Five impenetrable particles of unequal masses

Point particles of masses 1, 2, 2, 1 and 4 keep that order in a hard box of length 1. H = −Σ(1/mᵢ)∂ᵢ², and ψ vanishes at every contact, so this is a billiard in a 5-simplex. Bound its ground energy E, in units of π².

Bounds are rounded outwards (lower ones down, upper ones up). Percentages come from the printed bounds.

Equal masses m are free fermions with E = 55/m, and adding mass lowers E, so 55/4 ≤ E ≤ 55.

Let s₀, …, s₅ be the gaps. Their product φ is positive, and its local energy Hφ/φ, whose minimum is a lower bound (Barta), is 2/(s₀s₁) + 1/(s₁s₂) + 1/(s₂s₃) + 2/(s₃s₄) + 1/(2s₄s₅). Apply AM–GM with the weights (8, 4, 4, 7, 4)/27. The resulting monomial is least at s = (8, 12, 8, 11, 11, 4)/54, so π²E ≥ 8×27³/(4⁴·7⁷·8³²·11²²·12¹²·16⁴)^(1/27), or E ≥ 20.78.

Dropping the kinetic energy of every (k + 1)-th particle turns it into a wall that may stand anywhere. A block between walls costs e/length², and by Hölder the blocks together cost at least (Σ∛e)³. Unequal blocks are triangles and tetrahedra, certified by finite elements. Their e and all cube roots are rounded down.

k | frozen particles | blocks' masses and e | cost
1 | 1, 3, 5 | (2) 1/2; (1) 1 | (0.793 + 1)³ ≥ 5.764
1 | 2, 4 | (1) 1; (2) 1/2; (4) 1/4 | (1 + 0.793 + 0.629)³ ≥ 14.20
2 | 1, 4 | (2, 2) 5/2; (4) 1/4 | (1.357 + 0.629)³ ≥ 7.833
2 | 2, 5 | (1) 1; (2, 1) 3.643 | (1 + 1.538)³ ≥ 16.34
2 | 3 | (1, 2) 3.643; (1, 4) 2.812 | (1.538 + 1.411)³ ≥ 25.64
3 | 1, 5 | (2, 2, 1) 9.163 | (2.092)³ ≥ 9.155
3 | 2 | (1) 1; (2, 1, 4) 7.369 | (1 + 1.945)³ ≥ 25.54
3 | 3 | (1, 2) 3.643; (1, 4) 2.812 | (1.538 + 1.411)³ ≥ 25.64
3 | 4 | (1, 2, 2) 9.163; (4) 1/4 | (2.092 + 0.629)³ ≥ 20.14

Each particle moves in k of its k + 1 rows, so E ≥ 5.764 + 14.20 ≥ 19.96, E ≥ (7.833 + 16.34 + 25.64)/2 ≥ 24.90 and E ≥ (9.155 + 25.54 + 25.64 + 20.14)/3 ≥ 26.82. From above, try Πsᵃ, with a power a for each gap.

gap | adjacent Σ1/m | a | Σ(1/m)/(2a − 1) | mean s
s₀ | 1 | 3/2 | 1/2 | 4/24 = 0.167
s₁ | 1 + 1/2 = 3/2 | 7/4 | 3/5 | 4.5/24 = 0.188
s₂ | 1/2 + 1/2 = 1 | 3/2 | 1/2 | 4/24 = 0.167
s₃ | 1/2 + 1 = 3/2 | 7/4 | 3/5 | 4.5/24 = 0.188
s₄ | 1 + 1/4 = 5/4 | 3/2 | 5/8 | 4/24 = 0.167
s₅ | 1/4 | 1 | 1/4 | 3/24 = 0.125

With Σ(2a + 1) = 24 and the fourth column's sum, Dirichlet's integral gives π²E ≤ 23×22×(123/40)/4. A polynomial factor improves on it:

degree | terms | E ≤ | excess over 26.82 | time
0 | 1 | 39.42 | 47% | 5 ms
1 | 6 | 38.94 | 45% | 4 ms
2 | 21 | 36.18 | 35% | 4 ms
3 | 56 | 35.45 | 32% | 6 ms

So 26.82 ≤ E ≤ 35.45, where the lower bound is that of k = 3. The last trial state has the mean gaps (0.164, 0.190, 0.168, 0.192, 0.178, 0.108).